Particular solutions in a convex hexagon

The vertices are A(2, 0), B(3, 0), C(4, 2), D(2, 3), E(0, 2) and F(0, 1), anticlockwise. Enclose the lowest eigenvalues of the continuum −∇² with hard walls.

Bounds are rounded outwards (lower ones down, upper ones up), and the relative error ε is rounded up.

In polar coordinates about a corner, with θ = 0 on the next side and continuous across the polygon, write [ν] = J_ν(1.58r) sin νθ. If ν is a multiple of 180°/angle, this vanishes on both adjacent sides. The sum u of the terms below solves −∇²u = 1.58²u exactly, and is fitted to be small on the walls. Every fit starts from an accurate finite-element estimate of the level.

corner | angle | terms | r, θ at (2, 1.4) | value there
A | 153.43° | 1.4[1.173] + 5.88[2.346] − 4.75[3.519] | 1.400, 90.0° | 0.1090
B | 116.57° | 2.07[1.544] + 0.67[3.088] + 4.45[4.633] | 1.720, 62.1° | 0.8335
C | 90° | −0.1[2] + 10.5[4] | 2.088, 43.3° | 0.1733
D | 126.87° | 2.7[1.419] − 2.26[2.838] − 3.83[4.256] | 1.600, 63.4° | 1.6402
E | 116.57° | 0.53[1.544] + 9.01[3.088] + 0.24[4.633] | 2.088, 73.3° | −2.0277
F | 116.57° | 2.13[1.544] − 1.8[3.088] | 2.040, 37.9° | 0.2737

side | u at its midpoint, corner by corner | proved bound on its size along the side
AB | −1.9065 + 1.0095 + 1.0630 − 0.1667 = −0.0007 | 0.012
BC | 2.0786 + 0.4276 − 1.6359 − 0.8758 = −0.0055 | 0.0098
CD | 2.2787 + 1.2259 − 2.8493 − 0.6497 = 0.0056 | 0.0095
DE | −3.3413 − 1.6463 + 3.6880 + 1.3043 = 0.0047 | 0.016
EF | −2.0348 + 0.7632 + 2.2665 − 0.9844 = 0.0105 | 0.012
FA | 0.542 − 2.251 − 0.802 + 2.515 = 0.004 | 0.035

On the disc of radius 1.25 about (2, 1.4), the angular mean of u is 1.002 J₀(1.58r), whose square integrates to 1.002²π×1.25²(J₀² + J₁²), with J₀ = 0.238 and J₁ = 0.578 at the rim. So ‖u‖ ≥ 1.38. Then ε = (wall maximum)√area/‖u‖ ≤ 0.035√8/1.38 ≤ 0.072, and Moler–Payne puts a level between 1.58²/(1 ± ε), in [2.32, 2.70]. It is λ₁, since finite elements prove λ₂ ≥ 5.37. Longer sums, with the wavenumber refitted, give:

terms | relative error ε | lower | upper | time
24 | 0.00097 | 2.4829 | 2.4878 | 0.2 s
32 | 3.5×10⁻⁵ | 2.48527 | 2.48545 | 0.2 s
40 | 1.6×10⁻⁶ | 2.4853583 | 2.4853663 | 0.2 s
48 | 7.2×10⁻⁸ | 2.48536213 | 2.48536250 | 0.3 s

With one corner left out and all 40 terms placed at the others, ε is 0.016 without A (ν = 1.173), 0.014 without D (ν = 1.419), 0.0052 without B (ν = 1.544), 0.0037 without F (ν = 1.544), 0.0035 without E (ν = 1.544) and 7.8×10⁻⁵ without C (ν = 2).

Higher levels are enclosed in the same way, and numbered by finite-element bounds on their neighbours.

level | the one before ≤ | the next ≥ | ε, 48 terms | enclosure
2 | 2.49 | 6.92 | 8.8×10⁻⁷ | 5.4134017 to 5.4134113
3 | 5.42 | 9.14 | 9.2×10⁻⁷ | 6.992175 to 6.992189
4 | 7.00 | 11.2 | 1.1×10⁻⁶ | 9.260187 to 9.260209